Rydberg blockade on a king's graph with vacancies (16 atoms), at detuning Δ = 4

16 atoms sit on a square grid of spacing 1 (dots are empty):
  1  2  .  3  4
  5  .  6  7  8
  .  9 10 11 12
 13  . 14 15 16
A radius of 1.6 blockades 35 pairs. No such pair may be doubly excited. In units of half the Rabi frequency, H = −Σ σˣᵢ − Δk on the allowed configurations, where k counts excited atoms and Δ = 4. Bound the lowest energy E₀.

Bounds, including those on Hψ/ψ, ⟨k⟩ and the cliques' levels, are rounded outwards (lower ones down, upper ones up). Widths come from the printed bounds.

Keeping the blockade only inside the cliques {1,2,5}, {3,4,7,8}, {6,9,10}, {11,12,15,16}, {13}, {14} enlarges the space, which can only lower the energy. Each clique is then a superatom whose drive grows as √size, with lowest level −(4 + √(16 + 4×4))/2 > −4.829, −(4 + √(16 + 4×3))/2 > −4.646 and −(4 + √(16 + 4×1))/2 > −4.237, so E₀ ≥ −2×4.829 − 2×4.646 − 2×4.237 = −27.424.

Off-diagonal elements are ≤ 0, so E₀ ≥ min Hψ/ψ for any ψ > 0 (Barta). The N(k) configurations with k excitations leave at most F(k) atoms free to be excited. Take ψ = 1.64ᵏ. Then Hψ/ψ (last column) is lowest for an excited set that leaves the most free:
k | N | such a set | its free atoms | F | −k/1.64 − 4k − 1.64F ≥
0 | 1 | {} | {1…16} | 16 | −26.24
1 | 16 | {13} | {1…8,10,11,12,14,15,16} | 14 | −27.57
2 | 85 | {1,13} | {3,4,6,7,8,10,11,12,14,15,16} | 11 | −27.26
3 | 190 | {13,14,16} | {1…8} | 8 | −26.95
4 | 179 | {1,13,14,16} | {3,4,6,7,8} | 5 | −26.64
5 | 60 | {1,4,6,13,14} | {12,16} | 2 | −26.33
6 | 6 | {1,4,6,12,13,14} | {} | 0 | −27.66
So this ψ gives E₀ ≥ −27.66. From above, ψ = 6.2ᵏ weights the rows by N×38.44ᵏ, mostly k = 4 (1.58%), k = 5 (20.31%) and k = 6 (78.07%). The unrounded weights give ⟨k⟩ ≥ 5.764, so E₀ ≤ −(4 + 2/6.2)⟨k⟩ ≤ −24.91.

Now let ψ be any function of k. Barta gives E₀ ≥ −26.98 if every ratio r(k) = ψ(k+1)/ψ(k) has F(k)r(k) ≤ 26.98 − 4k − k/r(k−1). Rounding each down:
  r(0) = 26.98/16 → 1.686
  r(1) = (26.98 − 4 − 1/1.686)/14 → 1.599
  r(2) = (26.98 − 8 − 2/1.599)/11 → 1.611
  r(3) = (26.98 − 12 − 3/1.611)/8 → 1.639
  r(4) = (26.98 − 16 − 4/1.639)/5 → 1.707
  r(5) = (26.98 − 20 − 5/1.707)/2 → 2.025
and finally 26.98 − 24 − 6/2.025 ≈ 0.017 ≥ 0. This is a tridiagonal eigenproblem with squared off-diagonals (k+1)F(k) = 16, 28, 33, 32, 25, 12. Rayleigh's upper bound replaces F(k) by its mean (k+1)N(k+1)/N(k), giving 16, 2²×85/16 ≈ 21.3, 3²×190/85 ≈ 20.1, 4²×179/190 ≈ 15.1, 5²×60/179 ≈ 8.38, 6²×6/60 ≈ 3.60.

Barta's and Rayleigh's bounds, each optimized separately, with parameters counted after symmetry and widths relative to the 1.9411 that driving provably gains below −24:
  ψ(k), from the two tridiagonal eigenvalues (6 parameters): [−26.9707, −24.9372], 105%
  a factor per excited atom (16 parameters, 0.1 s): [−26.2601, −25.9203], 18%
  × a function of k (21 parameters, 0.1 s): [−26.1042, −25.9204], 9.5%
  × a factor per free atom (33 parameters, 0.5 s): [−25.9559, −25.9399], 0.82%
  × pair factors at distance 2 in the blockade graph (67 parameters, 2 s): [−25.9532, −25.9400], 0.68%
  eigenvector (all 537 configurations): [−25.9412, −25.9411]

Eigenvectors also give E₀ ≥ −24.5514 at Δ = 3.75 and −27.3416 at 4.25. By concavity in Δ, the ground state's ⟨k⟩ lies between 4(25.9411 − 24.5514) = 5.5588 and 4(27.3416 − 25.9411) = 5.602. So a measurement finds one of the 6 maximum independent sets with probability ≥ ⟨k⟩ − 5 ≥ 0.5588 (numerically 0.65).